Delsarte–Yudin bounds for 33 particles on a circle with the attractive–repulsive power law r³ − 2r²

N = 33 classical particles lie on the unit circle in ℝ², and r is the chord between two. The energy E sums r³ − 2r² over all 528 pairs, and E₀ is its minimum. Particles may coincide.

Bounds are rounded outwards (lower ones down, upper ones up). Gaps and the slack on the trial come from the printed bounds, and shares of the slack are rounded so that they add up.

Write r³ − 2r² as f(t), with t = x·y = 1 − r²/2. For a pair at the angle θ put P_k(t) = cos kθ. By the addition theorem, each structure factor S_k = 1 + (2/33) Σ_pairs P_k(t) is a sum of squares. For h = Σ c_k P_k,
E = 544.5 c₀ − 16.5 h(1) + Σ_pairs (f − h) + 16.5 Σ_(k≥1) c_k S_k,
so E₀ ≥ 544.5 c₀ − 16.5 h(1) if h ≤ f and c₁, c₂, … ≥ 0. Numerically f = −0.605 − 0.0744 P₁ + 0.582 P₂ + 0.0647 P₃ + 0.0176 P₄ + 0.00678 P₅ + 0.00317 P₆ + … The negative P₁ term rules out h = f.

Linear programs find h, and interval arithmetic proves h ≤ f. The dual optimum (uncertified) gives a particle w partners at each contact point t, and its first negative S_k shows the least degree worth trying next.
degree | t (w) with w ≥ 0.01 | f(t) | lower bound | next S_k ≤ −0.002 (k ≤ 33) | seconds
1 | 0.111 (32) | −1.185 | −626 | S₂ = −30 | 0.04
2 | 0.696 (32) | −0.742 | −391.8 | S₃ = −23 | 0.03
3 | −0.23 (9.2), 0.811 (22.8) | −1.062, −0.524 | −358.0 | S₄ = −12 | 0.04
4 | −0.005 (10.9), 0.857 (21.1) | −1.17, −0.419 | −356.4 | S₅ = −18 | 0.02
5 | 0.151 (13.6), 0.908 (18.4) | −1.183, −0.289 | −353.00 | S₆ = −23 | 0.03
7 | −0.139 (6.7), 0.49 (10.9), 0.939 (14.5) | −1.118, −1.01, −0.201 | −352.00 | S₈ = −16 | 0.03
9 | −0.311 (3.6), 0.177 (7.3), 0.666 (9.5), 0.959 (11.6) | −0.998, −1.18, −0.79, −0.141 | −351.51 | S₁₀ = −10 | 0.04
12 | −0.318 (2.9), 0.054 (5.2), 0.46 (6.7), 0.792 (8), 0.975 (9.2) | −0.992, −1.182, −1.038, −0.564, −0.089 | −351.34 | S₁₃ = −7.7 | 0.04
33 | −0.344 (2.1), …, 0.809 (3.8), 0.905 (3.3), 0.963 (4.1), 0.996 (3.5) | −0.969, …, −0.528, −0.297, −0.128, −0.015 | −351.24 | – | 0.1

The best of 300 descents puts the particles on 31 sites, to within r = 0.02: 2 sites holding 2 and 29 sites holding 1. Between sites t runs from −0.952 to 0.9997. Its S_k start 14, 0.082, 0.84, 0.056, 0.72, 0.026. Its verified energy gives −351.24 ≤ E₀ ≤ −344.92. Random positions average −319.28, so the correlation energy (the amount that the upper bound saves) is 25.64. Relative to the correlation energy, the gap is 1100% at degree 1, 183% at 2, 51% at 3, 45% at 4, 32% at 5, 28% at 7, 26% at 9, 25% at 12 and 25% at 33.

A short certificate is exactly
h = −0.6471 + 0.525 P₂ + 0.099 P₃ + 0.013 P₅ + 0.001 P₆ + 0.002 P₇,
with h ≤ f proved on 15 subintervals. It has h(1) = −0.0071 against f(1) = 0, so E₀ ≥ −352.23. Its slack on the trial is 7.31. From unrounded values, the S_k supply 31.0% of that, including S₂ (9.7%), S₃ (18.9%) and S₅ (2.1%). The table shares out the rest, assigning the trial's pairs to the nearest local minimum of f − h.
t | P₂, P₃, P₅, P₆, P₇ | f | h | pairs | share of slack
−0.141 | −0.96, 0.412, −0.65, −0.661, 0.836 | −1.1167 | −1.1179 | 159 | 61.1%
0.487 | −0.526, −0.999, 0.563, 0.996, 0.407 | −1.0127 | −1.0128 | 145 | 1.4%
0.936 | 0.752, 0.472, −0.226, −0.554, −0.812 | −0.2102 | −0.2106 | 224 | 6.5%

The same h gives E₀ ≥ −0.32355N² + 0.00355N for every N.
N | lower | trial's sites × occupancy | upper
31 | −310.83 | 2×2 + 27×1 | −304.37
32 | −331.21 | 2×2 + 28×1 | −324.33
33 | −352.23 | 2×2 + 29×1 | −344.92
34 | −373.91 | 2×2 + 30×1 | −366.14
35 | −396.23 | 2×2 + 31×1 | −387.99

Must particles come close? If all pairs have r ≥ r₀, h ≤ f is only needed there, and degree 33 gives no gain for r₀ = 0.02, no gain for r₀ = 0.05 and no gain for r₀ = 0.1. The upper bound isn't exceeded, so this decides nothing.